Glauber dynamics of the three-state Potts model on the diamond chain

Every site of the diamond chain (each hub site has 4 slanted bonds; each side site has 2 slanted bonds and 1 vertical bond) has a colour a, b or c. A configuration's weight has a factor 1/2 per bond with equal colours and 1/2 per a. At rate 1 each site is redrawn given the rest. Bound the generator's least nonzero decay rate Δ, for all large periodic systems whose length is a multiple of 6 cells.

All bounds and ranges are rounded outwards (lower limits down, upper ones up). The percentage width comes from the printed bounds.

Dobrushin's bound. A one-site difference between two coupled copies heals at rate 1. It spreads to a neighbour no faster than its influence, the total variation by which it changes that neighbour's law. So Δ ≥ 1 − Σ influence. Throughout, outside neighbours are treated as independent, even if shared or adjacent, which only adds cases. A site's law, as one neighbour (the partner) changes, with one row for each value of its odds, up to symmetry:
other neighbours | odds a:b:c without the partner | odds if the partner is a, b, c | influence
hub site, slanted bond:
slanted aaa | 1:16:16 | 1:32:32, 1:8:16, 1:16:8 | 8/25
slanted abb | 1:1:4 | 1:2:8, 2:1:8, 1:1:2 | 5/22
slanted abc | 1:2:2 | 1:4:4, 1:1:2, 1:2:1 | 1/4
slanted aab | 1:4:8 | 1:8:16, 1:2:8, 1:4:4 | 28/99
side site, slanted bond:
slanted a, vertical a | 1:8:8 | 1:16:16, 1:4:8, 1:8:4 | 4/13
slanted b, vertical c | 1:1:1 | 1:2:2, 2:1:2, 2:2:1 | 1/5
slanted a, vertical b | 1:2:4 | 1:4:8, 1:1:4, 1:2:2 | 4/15
side site, vertical bond:
slanted aa | 1:8:8 | 1:16:16, 1:4:8, 1:8:4 | 4/13
slanted bc | 1:1:1 | 1:2:2, 2:1:2, 2:2:1 | 1/5
slanted ab | 1:2:4 | 1:4:8, 1:1:4, 1:2:2 | 4/15
Here weighting hub and side sites 7:6 multiplies each term by the neighbour's weight over the site's, and 1 − max((24/7)·4/13, (7/3)·0.32 + 1·4/13) is −5/91, so it fails.

Pairs. Minus the generator is a sum H of projectors hₓ = 1 − (conditional average over site x), which commute unless adjacent, so H² ≥ H + Σ{h,h′} over bonds. Also {h,h′} ≥ −c(th + h′/t) for any t > 0, with c the two sites' maximal correlation given the rest. The largest distinct values:
bond | their odds without each other | joint weights | c²
slanted | 1:16:16, 1:8:8 | [[1,16,16], [32,128,256], [32,256,128]] | 32/325
slanted | 1:16:16, 1:2:4 | [[1,4,8], [32,32,128], [32,64,64]] | 0.0801
slanted | 1:4:8, 1:8:8 | [[1,16,16], [8,32,64], [16,128,64]] | 0.0840
slanted | 1:2:2, 1:8:8 | [[1,16,16], [4,16,32], [4,32,16]] | 1/13
vertical | 1:8:8, 1:8:8 | [[1,16,16], [16,64,128], [16,128,64]] | 16/169
vertical | 1:8:8, 1:2:4 | [[1,4,8], [16,16,64], [16,32,32]] | 0.0771
vertical | 1:8:8, 1:1:1 | [[1,2,2], [16,8,16], [16,16,8]] | 4/65
vertical | 1:2:4, 1:2:4 | [[1,4,8], [4,4,16], [8,16,16]] | 0.0657
So c ≤ 0.3138 on slanted bonds and 4/13 on vertical bonds. Then weighting hub and side sites 6:5 multiplies each term by the neighbour's weight over the site's, and 1 − max((10/3)·0.3138, (12/5)·0.3138 + 1·4/13) is about −0.061, so it fails.

The coefficient of h may depend on the other sites, which h leaves alone. An exact check shows {h,h′} + ah + a′h′ ≥ 0 with these a, listed by the site's odds without its partner, for partner a, b, c:
hub site, slanted bond: 1:16:16 → 0.21, 0.28, 0.28; 1:4:8 → 0.19, 0.24, 0.24; 1:8:4 → 0.19, 0.24, 0.24; 1:1:4 → 0.18, 0.19, 0.18; 1:2:2 → 0.18, 0.23, 0.23; 1:4:1 → 0.18, 0.18, 0.19; 4:1:8 → 0.27, 0.21, 0.22; 2:1:2 → 0.21, 0.21, 0.21; 2:2:1 → 0.21, 0.21, 0.21; 4:8:1 → 0.27, 0.22, 0.21
side site, slanted bond: 1:8:8 → 0.31, 0.38, 0.38; 1:2:4 → 0.26, 0.3, 0.34; 1:4:2 → 0.26, 0.34, 0.3; 2:1:4 → 0.29, 0.31, 0.33; 1:1:1 → 0.21, 0.27, 0.27; 2:4:1 → 0.29, 0.33, 0.31
side site, vertical bond: 1:8:8 → 0.23, 0.32, 0.32; 2:1:4 → 0.25, 0.22, 0.3; 2:4:1 → 0.25, 0.3, 0.22; 1:2:4 → 0.2, 0.25, 0.29; 1:4:2 → 0.2, 0.29, 0.25; 1:1:1 → 0.16, 0.24, 0.24
Over its bonds, a site's a add up, for example, to 0.18 + 2·0.23 + 0.21 = 0.85 amid slanted abbc (hub); 2·0.23 + 0.18 + 0.21 = 0.85 amid slanted abcc (hub); 2·0.21 + 2·0.21 = 0.84 amid slanted bbcc (hub); 0.3 + 0.29 + 0.25 = 0.84 amid slanted ab, vertical b (side); 0.34 + 0.34 + 0.16 = 0.84 amid slanted bc, vertical a (side); 0.33 + 0.27 + 0.24 = 0.84 amid slanted bc, vertical b (side); 0.27 + 0.33 + 0.24 = 0.84 amid slanted bc, vertical c (side). The largest possible sum is 0.85, so Δ ≥ 0.15.

Clusters. A semidefinite program shares the products in H² among the bonds and the connected sets of k sites, so that each set's Σb{h,h′} + Σah is ≥ 0 for every boundary. Then Δ ≥ 1 − Σa, summed over the sets that contain a site.
k | shapes | boundary cases | Δ ≥ (each a constant) | Δ ≥ (each a depends on the neighbours) | unknowns in the latter | seconds
2 | 2 | 81 | fails (≈ −0.055) | 0.175 | 66 | 0.08
3 | 3 | 408 | 0.346 | 0.453 | 237 | 9
Without the positive products of non-neighbours, k = 3 gives 0.451.

Upper bound. Δ ≤ ⟨H²⟩/⟨H⟩ for any test function. Take Σεₓuₓ, with u = 0, 1, −1 on a, b, c and ε changing sign across slanted bonds only, of size 2:1 on hub and side sites. With dₓ = hₓuₓ, the ratio is 1 + 2Σ_bonds Re(ε*ε′)⟨dd′⟩/Σ_sites |ε|²⟨d²⟩. Each average lies between its extremes over all boundary conditions of a surrounding patch:
patch | ⟨d²⟩ hub | ⟨d²⟩ side | ⟨dd′⟩ slanted | ⟨dd′⟩ vertical | Δ ≤
6 sites (0.03 s) | 0.572 to 0.627 | 0.631 to 0.684 | 0.125 to 0.141 | 0.136 to 0.165 | 0.570
10 sites (0.05 s) | 0.601 to 0.612 | 0.658 to 0.664 | 0.134 to 0.138 | 0.151 to 0.154 | 0.514
12 sites (0.3 s) | 0.603 to 0.607 | 0.66 to 0.663 | 0.1347 to 0.1356 | 0.151 to 0.154 | 0.508
Per cell, the last is 1 + (−16·0.1347 + 2·0.154)/(4·0.607 + 2·0.663). So 0.453 ≤ Δ ≤ 0.508, a width of 11% of the upper bound.